Thermal magnetization of the spin-½ anisotropic XY ferromagnet in a field on the sawtooth chain at T = 8

The infinite sawtooth chain has sites A and B in each cell (x). The bonds are A–A(1), A–B, A–B(−1) and their translates, where a bare letter means cell 0. Each site has Pauli matrices X, Y, Z, and H is the sum of −2 XᵢXⱼ − YᵢYⱼ over bonds and −2 Zᵢ over sites. Bound ⟨Z₁⟩, where spin 1 is on A, in any equilibrium state at temperature T = 8 that has all of H's symmetries.

Bounds are rounded outwards (lower ones down, upper ones up), unless marked "about". Gaps come from the printed numbers.

In equilibrium no local operator a can lower the free energy, which gives the energy–entropy balance ⟨a†[H,a]⟩/T ≥ ⟨a†a⟩ ln(⟨a†a⟩/⟨aa†⟩). The right side is convex, and so at least its tangent (1 + t)⟨a†a⟩ − c⟨aa†⟩ whenever c ≥ eᵗ.

Number the nearby sites 2 = A(1), 3 = A(−1), 4 = B, 5 = B(−1), 6 = A(2), 7 = B(1). Then [H, X₁] = 2iZ₁Y₂ + 2iZ₁Y₃ + 2iZ₁Y₄ + 2iZ₁Y₅ − 4iY₁ and [H, Z₁] = 4iY₁X₂ + 4iY₁X₃ − 2iX₁Y₂ − 2iX₁Y₃ + 4iY₁X₄ − 2iX₁Y₄ + 4iY₁X₅ − 2iX₁Y₅, and so on. Symmetry, with complex conjugation, reduces the averages needed below to m₁ = ⟨Z₁⟩, m₂ = ⟨X₁X₂⟩, m₃ = ⟨Y₁Y₂⟩, m₄ = ⟨Y₁Y₄⟩, m₅ = ⟨X₁X₄⟩, m₆ = ⟨Z₁Z₂⟩, m₇ = ⟨Z₁Y₂Y₃⟩, m₈ = ⟨Z₁Y₂Y₅⟩, m₉ = ⟨Y₁Z₂Y₄⟩, m₁₀ = ⟨Z₁X₂X₃⟩, m₁₁ = ⟨Z₁X₂X₅⟩ and m₁₂ = ⟨X₁Z₂X₄⟩. Each inequality is scaled to whole numbers.

For a lower bound:
a = X₂ + iY₂ has ⟨a†a⟩ = 2 − 2m₁, ⟨aa†⟩ = 2 + 2m₁ and ⟨a†[H,a]⟩ = −8 + 8m₁ + 8m₂ + 4m₃ + 4m₄ + 8m₅, and with t = 1/2, c = 5/3 gives −4 + 44m₁ + 6m₂ + 3m₃ + 3m₄ + 6m₅ ≥ 0.
As no m exceeds 1 in size, m₁ ≥ −7/22, about −0.318.

For an upper bound:
a = X₂ − iY₂ + X₁ − iY₁ has ⟨a†a⟩ = 4 + 4m₁ + 2m₂ + 2m₃, ⟨aa†⟩ = 4 − 4m₁ + 2m₂ + 2m₃ and ⟨a†[H,a]⟩ = 16 + 4m₁ + 24m₂ + 16m₃ + 8m₄ + 16m₅ − 12m₆ − 4m₇ − 4m₈ − 4m₉ − 8m₁₀ − 8m₁₁ − 8m₁₂, and with t = 1/2, c = 5/3 gives 16 − 73m₁ + 20m₂ + 14m₃ + 6m₄ + 12m₅ − 9m₆ − 3m₇ − 3m₈ − 3m₉ − 6m₁₀ − 6m₁₁ − 6m₁₂ ≥ 0.
a = X₂ − iY₂ − X₁ + iY₁ has ⟨a†a⟩ = 4 + 4m₁ − 2m₂ − 2m₃, ⟨aa†⟩ = 4 − 4m₁ − 2m₂ − 2m₃ and ⟨a†[H,a]⟩ = 16 + 28m₁ + 8m₂ + 8m₄ + 16m₅ + 12m₆ + 4m₇ + 4m₈ + 4m₉ + 8m₁₀ + 8m₁₁ + 8m₁₂, and with t = 3/2, c = 9/2 gives 20 − 49m₁ − 6m₂ − 8m₃ + 2m₄ + 4m₅ + 3m₆ + m₇ + m₈ + m₉ + 2m₁₀ + 2m₁₁ + 2m₁₂ ≥ 0.
The positive operator (1 − Y₂Y₄)(1 − Y₁Y₄) gives 1 + m₃ − 2m₄ ≥ 0.
Added with weights 1, 3, 5, these make 81 − 220m₁ + 2m₂ − 5m₃ + 2m₄ + 24m₅ ≥ 0. As no m exceeds 1 in size, m₁ ≤ 57/110, about 0.518.

Imposing this for every a on k connected sites, at 12 equally spaced t up to ±1.375, with stationarity and positive density matrices on k + 1 sites, is a semidefinite program. Gaps are relative to a 14-site cluster's uncertified 0.21.
k | shapes of k sites | unknown averages | m₁ ≥ | m₁ ≤ | gap | time
1 | 2 | 8 | −0.241 | 0.500 | 353% | 0.1 s
2 | 2 | 39 | 0.054 | 0.359 | 145% | 0.3 s
3 | 4 | 183 | 0.123 | 0.298 | 83% | 8 s

At k = 3, the range is [−0.978, 0.977] without the balance inequalities, [0.109, 0.487] with only the negative t, [0.116, 0.301] with only the positive t, and [0.115, 0.304] with four t up to ±1.125. Leaving out stationarity gives [0.112, 0.314]. At other temperatures, with the t spaced to suit, it is [0.055, 0.068] at T = 32, [0.096, 0.145] at T = 16, [0.080, 0.468] at T = 4 and [0.029, 0.572] at T = 2.